Ground-state bootstrap of a soft mode with two components

On the whole of ℝ², with ħ = 1, H = ½(p_x² + p_y²) + V and
  V = −0.25(x² + y²) + 0.5(x² + y²)² − 0.5(x³ − 3xy²).
Bound the ground energy E₀ on both sides.

Bounds, including derived ones, are rounded outwards (lower ones down, upper ones up). Widths, growth factors and percentages come from the printed numbers, and keep two significant digits.

Expanded, V = 0.5x⁴ + x²y² + 0.5y⁴ − 0.5x³ + 1.5xy² − 0.25x² − 0.25y². The ground state is invariant under y → −y. The partial derivatives of V are
  V_x = 2x³ + 2xy² − 1.5x² + 1.5y² − 0.5x
  V_y = 2x²y + 2y³ + 3xy − 0.5y
Stationarity, ⟨[H, O]⟩ = 0, gives
  O = xp_x: ⟨p_x²⟩ = 2⟨x⁴⟩ + 2⟨x²y²⟩ − 1.5⟨x³⟩ + 1.5⟨xy²⟩ − 0.5⟨x²⟩
  O = yp_y: ⟨p_y²⟩ = 2⟨x²y²⟩ + 2⟨y⁴⟩ + 3⟨xy²⟩ − 0.5⟨y²⟩
  O = p_x: 2⟨x³⟩ + 2⟨xy²⟩ − 1.5⟨x²⟩ + 1.5⟨y²⟩ − 0.5⟨x⟩ = 0
So E₀ = ⟨ε⟩, with ε = 1.5x⁴ + 3x²y² + 1.5y⁴ − 1.25x³ + 3.75xy² − 0.5x² − 0.5y².

Every state has ⟨O†O⟩ ≥ 0, and the ground state also has ⟨O†[H, O]⟩ ≥ 0, as O cannot lower its energy. For O = ∂_x + W, with a polynomial W, these are ⟨P⟩ ≥ 0 and ⟨N⟩ ≥ 0, where
  P = xV_x + W² − W_x, N = ½V_xx − 2WV_x + 0.5|∇W|², and likewise in the other variables.

From below:
  O = ∂_x + 1.1x − 0.4x² + 0.4y²: P₁ = 2.16x⁴ + 1.68x²y² + 0.16y⁴ − 2.38x³ + 2.38xy² + 0.71x² + 0.8x − 1.1
  O = ∂_y + 1.1y + 0.9xy: P₂ = 2.81x²y² + 2y⁴ + 4.98xy² + 0.71y² − 0.9x − 1.1
  ε − 0.5P₁ − 0.5P₂ = 0.42x⁴ + 0.755x²y² + 0.42y⁴ − 0.06x³ + 0.07xy² − 0.855x² − 0.855y² + 0.05x + 1.1
This equals 0.58 + vᵀGv, where the positive pivots of G's Gaussian elimination show that it is a sum of squares:
  v = (y², x², x, 1), G = [0.42, 0.3775, 0.035, −0.4275; 0.3775, 0.42, −0.03, −0.46; 0.035, −0.03, 0.065, 0.025; −0.4275, −0.46, 0.025, 0.52], pivots ≈ 0.42, 0.081, 0.015, 0.013
Hence E₀ ≥ 0.58.

From above:
  O = ∂_x + 2.5x: N₃ = −10x⁴ − 10x²y² + 7.5x³ − 7.5xy² + 5.5x² + y² − 1.5x + 2.875
  O = ∂_y + 2.5y: N₄ = −10x²y² − 10y⁴ − 15xy² + x² + 5.5y² + 1.5x + 2.875
  −ε − 0.17N₃ − 0.17N₄ = 0.2x⁴ + 0.4x²y² + 0.2y⁴ − 0.025x³ + 0.075xy² − 0.605x² − 0.605y² − 0.9775
This equals −1.5 + Σ vᵀGv:
  v = (y², x², x, 1), G = [0.2, 0.17935, 0.0125, −0.311; 0.17935, 0.2, −0.0125, −0.311; 0.0125, −0.0125, 0.017, 0; −0.311, −0.311, 0, 0.5225], pivots ≈ 0.20, 0.039, 0.0019, 0.013
  v = (xy, y), G = [0.0413, 0.025; 0.025, 0.017], pivots ≈ 0.041, 0.0019
Hence E₀ ≤ 1.5.

Give weight 1 to x and y and weight 2 to each momentum. Both conditions, for all O up to a total weight, and stationarity, for products of two such O, form a semidefinite program in the moments. Its least and greatest ⟨H⟩ bound E₀, and its duals are checked exactly. The width between the bounds is relative to the zero-point energy, E₀ − min V ≈ 1.21.

constraints | free moments | lower | upper | width | seconds
⟨V⟩ with position moments only | 8 | −0.2501 | none | — | 0.02
weight 2, without ⟨O†[H, O]⟩ ≥ 0 | 7 | 0.63 | none | — | 0.02
weight 2 (8 operators) | 9 | 0.63 | 1.47 | 0.69 | 0.03
weight 3 (16 operators) | 19 | 0.944 | 1.054 | 0.091 | 0.06
weight 4 (30 operators) | 29 | 0.959012 | 0.9624 | 0.0028 | 0.2
weight 5 (50 operators) | 47 | 0.95910918 | 0.9591172 | 6.6×10⁻⁶ | 0.7
weight 6 (80 operators) | 64 | 0.95910951 | 0.95910958 | 5.8×10⁻⁸ | 2

Trial states give E₀ ≤ 1.000 (Hartree product) and E₀ ≤ 0.95910953 (44 oscillator states a variable). The bootstrap's upper bound passes the first at weight 4.

With constraints left out at weight 4, each bound's distance from the opposite end of the best interval, [0.95910951, 0.95910953], grows by the factor in brackets:

restriction | lower | upper
no product of two momenta | 0.95817 (×9.6) | 0.9639 (×1.5)
no O above weight 2 mixes variables | 0.946 (×130) | 1.07 (×34)
⟨O†O⟩ only without momenta | 0.69 (×2800) | 1.21 (×76)
⟨O†[H, O]⟩ ≥ 0 only to weight 3, stationarity kept | 0.9523 (×70) | 1.048 (×27)
no O of weight 4 acts on x | 0.9533 (×60) | 1.014 (×17)

The same constraints bound other means. The further columns are uncertified.

mean of | certified at weight 4 | a loose optimum at weight 2, without ⟨O†[H, O]⟩ ≥ 0 | Hartree product state
x | [−0.0025, 0.0024] | 0 within 10⁻⁴ | −0.033
x² | [0.3751, 0.3789] | 0.55 | 0.35
y² | [0.3748, 0.3791] | 0.55 | 0.35
x²y² | [0.1307, 0.1319] | 0.15 | 0.13
x⁴ | [0.3924, 0.3955] | 0.45 | 0.34
p_x² | [0.7171, 0.7209] | 0.56 | 0.74

The variance of y is at least 0.374, so the dipole sum rule makes its polarizability at least 4 × 0.374² ≥ 0.559. A Gaussian with variances 0.34 and 0.34 gives E₀ ≤ 1.0277, above the best upper bound by 5.7% of the zero-point energy. The harmonic approximation min V + ½Σω, with min V ≈ −0.25 and ω ≈ 1.58, 2.12, gives 1.6, which is provably too high.